A one-dimensional cluster A₃BC with contact forces

The real line holds three bosons A of mass 4, one particle B of mass 3 and a fixed centre C. H = Σpᵢ²/2mᵢ + Σgᵢⱼδ(xᵢ − xⱼ) over ten pairs (ħ = 1), where g(AA) = −4, g(AB) = −1, g(AC) = −2 and g(BC) = 1. Is A₃BC stable, and where is the bottom E of its spectrum?

Decimal bounds, including those on the margin of stability, are rounded outwards (lower ones down, upper ones up). Percentages come from the printed bounds.

A pair of reduced mass μ has the cusp exp(−κ|x|), with κ = −μg: κ(AA) = 4 × 2 = 8, κ(AB) = 1 × 12/7 = 12/7, κ(AC) = 2 × 4 = 8 and κ(BC) = −1 × 3 = −3. So A₂ is bound at −½ × 8 × 4 = −16, AB is bound at −½ × 12/7 × 1 = −6/7 and AC is bound at −½ × 8 × 2 = −8.

Share each particle's kinetic energy equally among its attractive pairs (four for A, three for B), which then have reduced masses μ(AA) = 8, μ(AB) = 144/25 and μ(AC) = 16. Dropping the BC repulsion leaves E ≥ −Σμg²/2 = −7416/25 = −296.6400.

Barta: E is at least the least Hψ/ψ of any positive ψ. The product ψ of the ten cusps cancels every δ, and decays in each gap at the rate a = Σκ of the pairs spanning it. With vᵢ = −∂ᵢ ln ψ/mᵢ, the ten orderings up to reflection have
ordering | a | v | Hψ/ψ = −Σ½mv² | probability
AAABC | 180/7, 248/7, 204/7, 21 | −45/7, −17/7, 11/7, 19/7, 0 | −10823/98 | 0.0173
AAACB | 180/7, 248/7, 204/7, 15/7 | −45/7, −17/7, 11/7, 0, 5/7 | −9815/98 | 0.1699
AABAC | 180/7, 248/7, 215/7, 21 | −45/7, −17/7, 11/7, 17/7, 0 | −10775/98 | 0.0164
AABCA | 180/7, 248/7, 215/7, 180/7 | −45/7, −17/7, 11/7, 0, 45/7 | −17719/98 | 0.0134
AACAB | 180/7, 248/7, 171/7, 15/7 | −45/7, −17/7, 0, 39/7, 5/7 | −15415/98 | 0.2027
AACBA | 180/7, 248/7, 171/7, 180/7 | −45/7, −17/7, 0, −3/7, 45/7 | −17383/98 | 0.0169
ABAAC | 180/7, 171/7, 215/7, 21 | −45/7, 3/7, −11/7, 17/7, 0 | −9767/98 | 0.0239
ABACA | 180/7, 171/7, 215/7, 180/7 | −45/7, 3/7, −11/7, 0, 45/7 | −16711/98 | 0.0195
ACAAB | 180/7, 215/7, 171/7, 15/7 | −45/7, 0, 11/7, 39/7, 5/7 | −14743/98 | 0.2338
BAAAC | 15/7, 171/7, 215/7, 21 | −5/7, −39/7, −11/7, 17/7, 0 | −7799/98 | 0.2862
The least value, in AABCA, proves E ≥ −17719/98 ≥ −180.8062. The probabilities go as 1/Πa, and averaging with their unrounded values gives E ≤ −1821163/14966 ≤ −121.6866.

The v need not be a gradient. Squaring ∂ᵢ + mᵢvᵢ proves E ≥ −max Σ½mv² whenever the separation speeds of two neighbours, before and after their exchange, add up to at least −2g: 8 for AA, 2 for AB, 4 for AC and −2 for BC. The centre C keeps v = 0. The optimum rounds to this, with v reversed and negated in mirror images.
ordering | v | Σ½mv²
AAABC | −6.91, −2.91, 1.09, 3.27, 0 | 130.84795
AAACB | −7.28, −3.28, 0.72, 0, 1.27 | 130.96975
AABAC | −7.32, −3.32, 0.81, 0.63, 0 | 130.98755
AABCA | −6.09, −2.09, 1.84, 0, 4.63 | 130.8646
AACAB | −6.1, −2.1, 0, 4.72, 1.47 | 131.03815
AACBA | −5.97, −1.97, 0, −0.16, 5.09 | 130.8982
ABAAC | −7.4, −0.92, −3.05, 0.95, 0 | 131.1996
ABACA | −6.07, −0.1, −2.03, 0, 4.95 | 130.9516
ACAAB | −4.92, 0, 1.9, 5.9, 1.93 | 130.84015
BAAAC | −2.6, −7.08, −3.08, 0.92, 0 | 131.0584
In AACAB, for instance, AA has 2 × 4 = 8, AC has 2.1 + 1.9 = 4 with ACAAB, CA has 4.72 − 0.72 = 4 with AAACB and AB has −3.25 + 5.25 = 2 with AACBA. Hence E ≥ −131.1996.

For an upper bound, let the rate in a gap depend freely on the two groups that it separates: a = 24.6 for A–A₂BC, 4.6 for B–A₃C, 31.5 for C–A₃B, 35.9 for A₂–ABC, 26.8 for AB–A₂C, 35.7 for AC–A₂B and 34 for BC–A₃.
ordering | probability | v | Σ½mv² | contacts Σga
AAABC | 0.0258 | −6.15, −2.825, 0.475, 5/6, 0 | 93.10 | −98.4 − 143.6 − 34 + 31.5 = −244.5
AAACB | 0.1765 | −6.15, −2.825, 0.475, 0, 23/15 | 95.58 | −98.4 − 143.6 − 68 + 4.6 = −305.4
AABAC | 0.0245 | −6.15, −2.825, 1/15, 1.05, 0 | 93.82 | −98.4 − 35.9 − 35.7 − 63 = −233
AABCA | 0.0314 | −6.15, −2.825, 1/15, 0, 6.15 | 167.3 | −98.4 − 35.9 + 35.7 − 49.2 = −147.8
AACAB | 0.2239 | −6.15, −2.825, 0, 5.55, 23/15 | 156.7 | −98.4 − 71.8 − 53.6 − 4.6 = −228.4
AACBA | 0.0419 | −6.15, −2.825, 0, 11/15, 6.15 | 168.1 | −98.4 − 71.8 + 26.8 − 24.6 = −168
ABAAC | 0.0329 | −6.15, −11/15, −2.225, 1.05, 0 | 88.56 | −24.6 − 26.8 − 142.8 − 63 = −257.2
ABACA | 0.0421 | −6.15, −11/15, −2.225, 0, 6.15 | 162.0 | −24.6 − 26.8 − 71.4 − 49.2 = −172
ACAAB | 0.2252 | −6.15, 0, 2.225, 5.55, 23/15 | 150.7 | −49.2 − 71.4 − 107.2 − 4.6 = −232.4
BAAAC | 0.1758 | −23/15, −5.55, −2.225, 1.05, 0 | 77.24 | −4.6 − 107.2 − 142.8 − 63 = −317.6
The unrounded entries give E ≤ −126.4125, and sums of 3, 8 and 24 such functions, with identical particles told apart and then symmetrized, give −127.3349, −128.2091 and −128.6839 (3.6 s).

Against E ≤ −128.6839, relative gaps are 131% for shared kinetic energy, 41% for Barta and 1.8% for the unrounded v, whose bound is −130.9607 (30 ms). Dropping the BC repulsion lowers that to −135.403. Uncertified, the optimum's multipliers (and the trial state) give probability 0.269 (0.250) to AACAB, 0.238 (0.238) to ACAAB and 0.159 (0.171) to AAACB, the trial state's three likeliest orderings, while ⟨δ⟩ is 13.20 (12.99) for AA, 4.33 (3.90) for AB, 15.67 (15.40) for AC and 3.52 (3.59) for BC.

The same bound on the fragments gives thresholds of at least −125.8671 for B + A₃C, at least −71.9481 for C + A₃B, −64 for BC + A₃, at least −46.2801 for A + A₂BC, at least −45.3017 for AB + A₂C, at least −27.5029 for AC + A₂B and at least −24.4813 for A₂ + ABC. So A₃BC is stable, by at least 2.8168, or about 2.2% of |E|.